Certified correlations of the spin-1 Heisenberg comb with biquadratic exchange

Each cell n ∈ ℤ has spins aₙ and bₙ of length 1 (ħ = 1), and

H = Σₙ [aₙ·aₙ₊₁ + aₙ·bₙ − (aₙ·aₙ₊₁)² − (aₙ·bₙ)²].

Bound the mean of O = (aₙ·bₙ)², averaged over n, in every ground state, and then other correlations.

Bounds are rounded outwards (lower ones down, upper ones up). Widths come from the printed bounds.

The spectrum of O runs from 1 to 4. A matrix-product state of bond dimension χ = 48 has energy at most U = −7.8809 per cell. A ground state of H is a trial state for H + tΣₙO, so if that operator's energy is at least L(t), then t⟨O⟩ ≥ L(t) − U.

For t = 0.5, that operator is the sum of the translates of

K = 0.6 a₁·a₂ + 0.4 a₂·a₃ − 0.1 a₁·b₁ + 1.1 a₂·b₂ − 0.5 (a₁·a₂)² − 0.5 (a₂·a₃)² − 0.2 (a₁·b₁)² − 0.3 (a₂·b₂)².

The lowest sectors of K begin at −6.4673 for total spin 1, −6.264 for 2 and −6.367 for 3. So ⟨O⟩ ≥ (−6.468 + 7.8809)/0.5 ≥ 2.825.

For t = −1, take

K = 0.5 a₁·a₂ + 0.5 a₂·a₃ − 0.25 a₁·b₁ + 1.25 a₂·b₂ − 0.5 (a₁·a₂)² − 0.5 (a₂·a₃)² − 0.5 (a₁·b₁)² − 1.5 (a₂·b₂)².

The lowest sectors of K begin at −11.6802 for total spin 1, −10.893 for 2 and −11.098 for 3. So ⟨O⟩ ≤ (−11.681 + 7.8809)/(−1) ≤ 3.801.

Averaged over translations, any state's density matrix on the consecutive sites a₁, b₁, a₂, b₂, a₃, b₃, a₄ (written a₁…a₄) has equal marginals on its first and last five spins. Minimizing the energy over all such matrices, at round values of t picked with hindsight from the optimization below, gives:

t | L(t) | ⟨O⟩
−1 | −11.636 | ≤ 3.756
−0.5 | −9.736 | ≤ 3.711
−0.2 | −8.6339 | ≤ 3.765
0.1 | −7.5841 | ≥ 2.968
0.2 | −7.2513 | ≥ 3.148
0.5 | −6.324 | ≥ 3.113

With t optimized for each side, and shown rounded, the interval closes as follows. Each row rests on separate certificates, which are not printed. Widths are fractions of the operator's spectral range.

best cluster tried of each length, by L(0) | L(0) | best t (lower, upper) | ⟨O⟩ | width | time
a₁b₁a₂ | −8.702 | 1.327, −3.46 | 1.563 to 3.927 | 79% | 0.05 s
a₁…b₂ | −8.702 | 1.327, −3.46 | 1.563 to 3.927 | 79% | 0.4 s
a₁…a₃ | −8.021 | 0.503, −0.878 | 2.859 to 3.791 | 31% | 0.1 s
b₁…a₄ | −7.960 | 0.381, −0.62 | 3.062 to 3.754 | 23% | 0.3 s
a₁…a₄ | −7.927 | 0.29027, −0.428 | 3.172 to 3.709 | 18% | 1 s

Without any U, a₁…a₄ allows 1 to 4; with U = −5.99999 (χ = 1), 1.336 to 4; with U = −7.059 (χ = 2), 2.027 to 4; with U = −7.739 (χ = 4), 2.834 to 3.890; with U = −7.844 (χ = 8), 3.061 to 3.778.

The same method bounds other means. The last two columns, from the density matrix that gives L(0) and from the trial state, are uncertified.

operator | spectral range | proved on a₁…a₄ | width | at L(0) | trial state
aₙ·aₙ₊₁ | 3 | −0.936 to −0.520 | 14% | −0.735 | −0.643
aₙ·bₙ | 3 | −1.877 to −1.611 | 8.9% | −1.762 | −1.798
(aₙ·aₙ₊₁)² | 3 | 1.759 to 2.170 | 14% | 1.964 | 1.890
(aₙ·bₙ)² | 3 | 3.172 to 3.709 | 18% | 3.465 | 3.550
bₙ·aₙ₊₁ | 3 | 0.448 to 0.775 | 11% | 0.624 | 0.548
(bₙ·aₙ₊₁)² | 3 | 1.072 to 1.283 | 7.0% | 1.161 | 1.190
bₙ·bₙ₊₁ | 3 | −0.947 to −0.522 | 14% | −0.741 | −0.646
bₙ·aₙ₊₂ | 3 | −0.722 to −0.181 | 18% | −0.469 | −0.252
aₙ·aₙ₊₂ | 3 | 0.180 to 0.669 | 16% | 0.453 | 0.242

These averages over n have consequences. The spins aₙ and bₙ are entangled for at least some n, as −1.611 < −1, the limit for separable states.